The transverse-field Ising model on a 10-site fragment of the triangular lattice, at Γ = 1

With Pauli matrices on 10 sites, H = C − Γ Σ Xᵢ and C = Σ J ZᵢZⱼ over 11 bonds:
J = −1 on 1–2, 1–3, 3–4, 4–5, 4–6, 5–6, 5–7, 6–7, 7–8, 8–10, 9–10
Bound the lowest energy E₀.

Bounds are rounded outwards (lower ones down, upper ones up), and the values g(b) are rounded down before they are summed. Errors come from the printed bounds.

C is least, −11, in 2 configurations, such as all up. So −11 − 10×1 = −21 ≤ E₀ ≤ −11. Give each site half of its bonds' energy, of size at most ½Σ|J|. Xᵢ anticommutes with that, so E₀ ≥ −2×√(1² + 0.5²) − 4×√(1² + 1²) − 4×√(1² + 1.5²) ≥ −15.105.

No off-diagonal element is positive, so E₀ ≥ min Hψ/ψ over configurations, for any ψ > 0 (Barta). Take ψ = r^(C/2) with r = 0.637. If flipping site i raises C by 2bᵢ, then Hψ/ψ = Σ g(bᵢ) with g(b) = −b/2 − 0.637ᵇ, which is at least −1.759 at b = 3, −1.406 at 2, −1.137 at 1, −1 at 0, −1.07 at −1, −1.465 at −2, −2.369 at −3. The worst configuration at each value of C:
C | configurations | down spins of the worst | Hψ/ψ
−11 | 2 | {} | 4g(3) + 4g(2) + 2g(1) ≥ −14.934
−9 | 12 | {2} | 4g(3) + 3g(2) + g(1) + g(0) + g(−1) ≥ −14.461
−7 | 34 | {1} | 4g(3) + 2g(2) + g(1) + g(0) + g(−1) + g(−2) ≥ −14.52
−5 | 72 | {2,3} | 3g(3) + 2g(2) + 2g(1) + g(−1) + 2g(−2) ≥ −14.363
−3 | 140 | {2…9} | 4g(3) + 2g(0) + 2g(−1) + 2g(−2) ≥ −14.106
−1 | 224 | {1,4} | g(3) + 2g(2) + 3g(1) + g(−1) + 2g(−2) + g(−3) ≥ −14.351
1 | 252 | {4,7} | 2g(2) + 2g(1) + 2g(0) + 2g(−1) + 2g(−3) ≥ −13.964
3 | 184 | {1,2,4,7} | g(2) + 2g(1) + 2g(0) + 2g(−1) + g(−2) + 2g(−3) ≥ −14.023
5 | 82 | {1,4,7} | g(2) + g(1) + g(0) + 3g(−1) + 2g(−2) + 2g(−3) ≥ −14.421
7 | 20 | {2,3,5,6,8} | g(1) + g(0) + 3g(−1) + 3g(−2) + 2g(−3) ≥ −14.48
9 | 2 | {2,3,5,6,8,9} | 4g(−1) + 4g(−2) + 2g(−3) ≥ −14.878
So Barta's bound is E₀ ≥ −14.934.

The eigenvector certifies −13.80554 ≤ E₀ ≤ −13.80553. It has mean X ≈ 0.58, and weight ≈ 0.32 on the 2 minima of C. Optimized Barta and Rayleigh bounds, with sizes counted after symmetry, and errors from that upper end relative to the 2.80553 that it gains below −11:
  log ψ ∝ C (1 parameter): −14.924 (40%) and −13.498 (11%)
  a weight per bond (5 parameters): −14.730 (33%) and −13.526 (10%)
  + ZᵢZⱼ at distance 2 (9 parameters): −14.204 (14%) and −13.717 (3.2%)
  + all ZᵢZⱼ (21 parameters, 0.1 s): −14.027 (7.9%) and −13.773 (1.2%)
  + any function of each bᵢ (23 parameters, 0.2 s): −13.964 (5.6%) and −13.788 (0.62%)
Minimizing ⟨H⟩ subject only to ⟨O†O⟩ ≥ 0 needs no enumeration. It gives −14.122 (11%; 68 moments) with O spanned by 1 and single Paulis, −14.122 (11%; 117 moments) with bond ZZ too and −13.835 (1.1%; 552 moments, 0.3 s) with all bond strings.

The two simple lower bounds at other fields, each retuned:
Γ | anticommutation ≥ | r | Barta ≥ | E₀ ≤
0.25 | −11.33 | 0.37 | −11.38 | −11.16
3 | −32.15 | 0.8455 | −31.91 | −31.02
10 | −100.68 | 0.9509 | −100.58 | −100.28